Temple and Schur bounds for Fe₄ as a square with coupled diagonals

All 4 sites are Fe³⁺ (s = 5/2). H = Σ J Sᵢ·Sⱼ over 6 bonds (model values, cm⁻¹):
J = 40 on 2–3
J = 30 on 1–2, 1–4, 3–4
J = 10 on 2–4
J = 8 on 1–3
Bound E(S), the lowest energy of total spin S, and find the ground state's spin.

Bounds are rounded outwards (lower ones down, upper ones up), and the squared elements w and the terms of Schur's sum are rounded up. Errors and differences come from the printed numbers.

With S(…) summing spins, H is H₀ = 8 S₁·S₃ + 10 S₂·S₄ + 30 S(1,3)·S(2,4) plus V = 10 S₂·S₃. If S(1,3) and S(2,4) have spins a and b, H₀ has Kambe's levels ε = −11 a(a+1) − 10 b(b+1) + 15 S(S+1) − 157.5. Also 10 S₂·S₃ ≥ −10×(5/2)×(5/2 + 1) = −87.5.

By Weyl, a sector's nth level is at least its nth ε − 87.5; ρ is this bound for n = 2. Its first Kambe state has ⟨H⟩ = η ≥ E, where each bond of V adds J × projection factors × the dot product of the groups it joins. V's squared elements w to other states follow from 6j symbols, and only nonzero ones are listed. Temple gives E ≥ η − Σw/(ρ − η) if η < ρ. The Schur complement gives E ≥ L if L < ρ and Σ w/(ε − 87.5 − L) ≤ η − L.

S = 0, 6 multiplets: (a, b) = (5, 5) at ε = −787.5, (4, 4) at −577.5, (3, 3) at −409.5, (2, 2) at −283.5, …
  η = −787.5 + 10×(1/2)×(1/2)×(−30) = −862.5, and ρ = −665.
  To (4, 4) at −577.5: w = 10²×275/144 < 191
  Temple: E ≥ −862.5 − 191/197.5 ≥ −863.468.
  Schur: L = −863.463 works, as 191/198.463 ≤ 0.9624 ≤ 0.963.

S = 1, 15 multiplets: (a, b) = (5, 5) at ε = −757.5, (5, 4) at −657.5, (4, 5) at −647.5, (4, 4) at −547.5, …
  η = −757.5 + 10×(1/2)×(1/2)×(−29) = −830, and ρ = −745.
  To (5, 4) at −657.5: w = 10²×3/8 = 37.5
  To (4, 5) at −647.5: w = 10²×3/8 = 37.5
  To (4, 4) at −547.5: w = 10²×11/6 < 183.34
  Temple: E ≥ −830 − 258.34/85 ≥ −833.040.
  Schur: L = −831.752 works, as 37.5/86.752 + 37.5/96.752 + 183.34/196.752 ≤ 0.43227 + 0.38759 + 0.93184 = 1.7517 ≤ 1.752.

Diagonalization certifies −863.31505 ≤ E(0) ≤ −863.31504. Errors from that upper end, relative to η − E ≈ −862.5 + 863.31504 = 0.81504, with Schur and Ritz keeping the lowest Kambe states exactly:
  Weyl: ≥ −875 (1434%)
  Temple: ≥ −863.468 (19%)
  1 state: ≥ −863.463 (18%), ≤ −862.5 (100%)
  2 states: ≥ −863.31584 (0.098%), ≤ −863.3098 (0.64%)
  3 states: ≥ −863.31505 (<0.01%), ≤ −863.31501 (<0.01%)
Second-order perturbation theory, −862.5 − 191/210 ≈ −863.410, is too low by 12% of η − E.

For other spins Weyl gives E(2) ≥ −785 from (5, 5), E(3) ≥ −695 from (5, 5), E(4) ≥ −575 from (5, 5), and no less for the rest. So S = 0 is lowest, by between −831.752 + 863.31504 = 31.56304 and −830 + 863.31505 = 33.31505 cm⁻¹.